A biexciton in a parabolic dot, at coupling 0.38

In the 3D continuum and in oscillator units, H = Σ (pᵢ² + rᵢ²)/2 + 0.38Σ qᵢqⱼ/rᵢⱼ, with each pair counted once, q = −1 for two particles and q = 1 for two, and no exchange symmetry imposed. Bound the lowest energy E.

Final and intermediate bounds are rounded outwards (lower ones down, upper ones up). Gaps come from the printed numbers.

1. Hall and Post's identity. Σ pᵢ² = ((Σ pᵢ)² + Σ (pᵢ − pⱼ)²)/4, and the same holds for positions. A pair has r = rᵢⱼ, −i∇ = (pᵢ − pⱼ)/2 and g = 2qᵢqⱼ times the coupling. H is the centre of mass, at 3/2, plus 1/2 of a sum over pairs of h = −∇² + r²/4 + g/r, with g = 0.76 for one −− pair, 0.76 for one ++ pair and −0.76 for four +− pairs. Replacing each h by its lowest level bounds E from below. That is an s level, so only s levels count here. At g = 0 the first two are 3/2 and 7/2. In the first, ⟨1/r⟩ = √(2/π), which is between 0.79788 and 0.79789, ⟨r⟩ is twice that, and 1/r has the variance 1 − 2/π < 0.3634.

2. Shared kinetic energy and Bazley. An attraction can take a share t of the kinetic energy, which makes a hydrogen atom at −g²/(4t) and leaves an oscillator scaled by √(1 − t). By Cauchy–Schwarz, a repulsion lifts the lowest level by at least g/⟨r⟩, up to the next s level (Bazley).
g = 0.76: h ≥ 1.5 + min(0.76/(2·0.79789), 2) ≥ 1.97625
g = −0.76: h ≥ 1.5·√0.6 − 0.76²/(4·0.4) ≥ 0.80089
So E ≥ 3/2 + 1.97625 + 2·0.80089 ≥ 5.0780.

3. Temple's inequality. In the ground state at g = 0, h has the mean 3/2 + g√(2/π) and the variance g²(1 − 2/π). If the mean is below the second s level, the lowest is at least mean − variance/(second − mean). A repulsion only raises levels, and for an attraction, Weyl's inequality bounds the second s level by the oscillator's second plus the atom's first.
g = 0.76: the second s level is at least 3.5, and the mean is between 2.10639 and 2.10640, so h ≥ 2.10639 − 0.3634·0.76²/(3.5 − 2.10640) ≥ 1.95577, and step 2's value stays.
g = −0.76: the second s level is at least 3.5·√0.73 − 0.76²/(4·0.27) ≥ 2.455, and the mean is between 0.89360 and 0.89361, so h ≥ 0.89360 − 0.3634·0.76²/(2.455 − 0.89361) ≥ 0.75916, and step 2's value stays.
So Temple's inequality gains nothing here.

4. A squeezed Gaussian. Any state's mean energy bounds E from above. Take the ground state without charges, and multiply the variance of each relative (Jacobi) mode by some u, which makes its energy 0.75(u + 1/u). A pair whose variance is multiplied by s has ⟨1/r⟩ = √(2/π)/√s. A like pair has its group's factor. The variance of a +− pair comes from each particle's offset from its group's centre, with the share (n − 1)/(2n) for a group of n, and the rest from the centres' separation. Take u = 0.99 for the mode within the negative charges, 1 for the mode within the positive charges and 0.83 for the motion of one sign against the other. A +− pair's variance is then multiplied by (1/4)·0.99 + 1/4 + (1/2)·0.83 = 0.9125.
The relative oscillators give 0.75·(0.99 + 1/0.99 + 1 + 1 + 0.83 + 1/0.83) ≤ 4.52620, and the charges 0.38·√(2/π)·(1/√0.99 + 1 − 4/√0.9125) ≤ −0.66168. So E ≤ 3/2 + 4.52620 − 0.66168 ≤ 5.3646.

Result: 5.0780 ≤ E ≤ 5.3646. The gap is 23.7% of the attraction in the free ground state, 4·0.38·√(2/π) ≈ 1.21. So the charges lower the energy from 6.

Second case. H = Σ (pᵢ² + rᵢ²)/2 + 0.5Σ qᵢqⱼ/rᵢⱼ, with each pair counted once, q = −1 for two particles and q = 1 for two, and no exchange symmetry imposed.

1. Hall and Post's identity. H is the centre of mass, at 3/2, plus 1/2 of a sum over pairs of h = −∇² + r²/4 + g/r, with g = 1 for one −− pair, 1 for one ++ pair and −1 for four +− pairs.

2. Shared kinetic energy and Bazley.
g = 1: h ≥ 1.5 + min(1/(2·0.79789), 2) ≥ 2.1266
g = −1: h ≥ 1.5·√0.5 − 1²/(4·0.5) ≥ 0.5606
So E ≥ 3/2 + 2.1266 + 2·0.5606 ≥ 4.747.

3. Temple's inequality.
g = 1: the second s level is at least 3.5, and the mean is between 2.2978 and 2.2979, so h ≥ 2.2978 − 0.3634·1²/(3.5 − 2.2979) ≥ 1.9954, and step 2's value stays.
g = −1: the second s level is at least 3.5·√0.66 − 1²/(4·0.34) ≥ 2.108, and the mean is between 0.7021 and 0.7022, so h ≥ 0.7021 − 0.3634·1²/(2.108 − 0.7022) ≥ 0.4435, and step 2's value stays.
So Temple's inequality gains nothing here.

4. A squeezed Gaussian. Take u = 1 for the mode within the negative charges, 1 for the mode within the positive charges and 0.8 for the motion of one sign against the other. A +− pair's variance is then multiplied by 1/4 + 1/4 + (1/2)·0.8 = 0.9.
The relative oscillators give 0.75·(1 + 1 + 1 + 1 + 0.8 + 1/0.8) = 4.5375, and the charges 0.5·√(2/π)·(1 + 1 − 4/√0.9) ≤ −0.8842. So E ≤ 3/2 + 4.5375 − 0.8842 ≤ 5.154.

Result: 4.747 ≤ E ≤ 5.154. The gap is 25.4% of the attraction in the free ground state, 4·0.5·√(2/π) ≈ 1.60. So the charges lower the energy from 6.

Third case. H = Σ (pᵢ² + rᵢ²)/2 + 0.7Σ qᵢqⱼ/rᵢⱼ, with each pair counted once, q = −1 for two particles and q = 1 for two, and no exchange symmetry imposed.

1. Hall and Post's identity. H is the centre of mass, at 3/2, plus 1/2 of a sum over pairs of h = −∇² + r²/4 + g/r, with g = 1.4 for one −− pair, 1.4 for one ++ pair and −1.4 for four +− pairs.

2. Shared kinetic energy and Bazley.
g = 1.4: h ≥ 1.5 + min(1.4/(2·0.79789), 2) ≥ 2.3773
g = −1.4: h ≥ 1.5·√0.4 − 1.4²/(4·0.6) ≥ 0.1320
So E ≥ 3/2 + 2.3773 + 2·0.1320 ≥ 4.141.

3. Temple's inequality.
g = 1.4: the second s level is at least 3.5, and the mean is between 2.6170 and 2.6171, so h ≥ 2.6170 − 0.3634·1.4²/(3.5 − 2.6171) ≥ 1.8102, and step 2's value stays.
g = −1.4: the second s level is at least 3.5·√0.55 − 1.4²/(4·0.45) ≥ 1.506, and the mean is between 0.3829 and 0.3830, so h ≥ 0.3829 − 0.3634·1.4²/(1.506 − 0.3830) ≥ −0.2514, and step 2's value stays.
So Temple's inequality gains nothing here.

4. A squeezed Gaussian. Take u = 0.96 for the mode within the negative charges, 1 for the mode within the positive charges and 0.7 for the motion of one sign against the other. A +− pair's variance is then multiplied by (1/4)·0.96 + 1/4 + (1/2)·0.7 = 0.84.
The relative oscillators give 0.75·(0.96 + 1/0.96 + 1 + 1 + 0.7 + 1/0.7) ≤ 4.5977, and the charges 0.7·√(2/π)·(1/√0.96 + 1 − 4/√0.84) ≤ −1.3090. So E ≤ 3/2 + 4.5977 − 1.3090 ≤ 4.789.

Result: 4.141 ≤ E ≤ 4.789. The gap is 29.1% of the attraction in the free ground state, 4·0.7·√(2/π) ≈ 2.23. So the charges lower the energy from 6.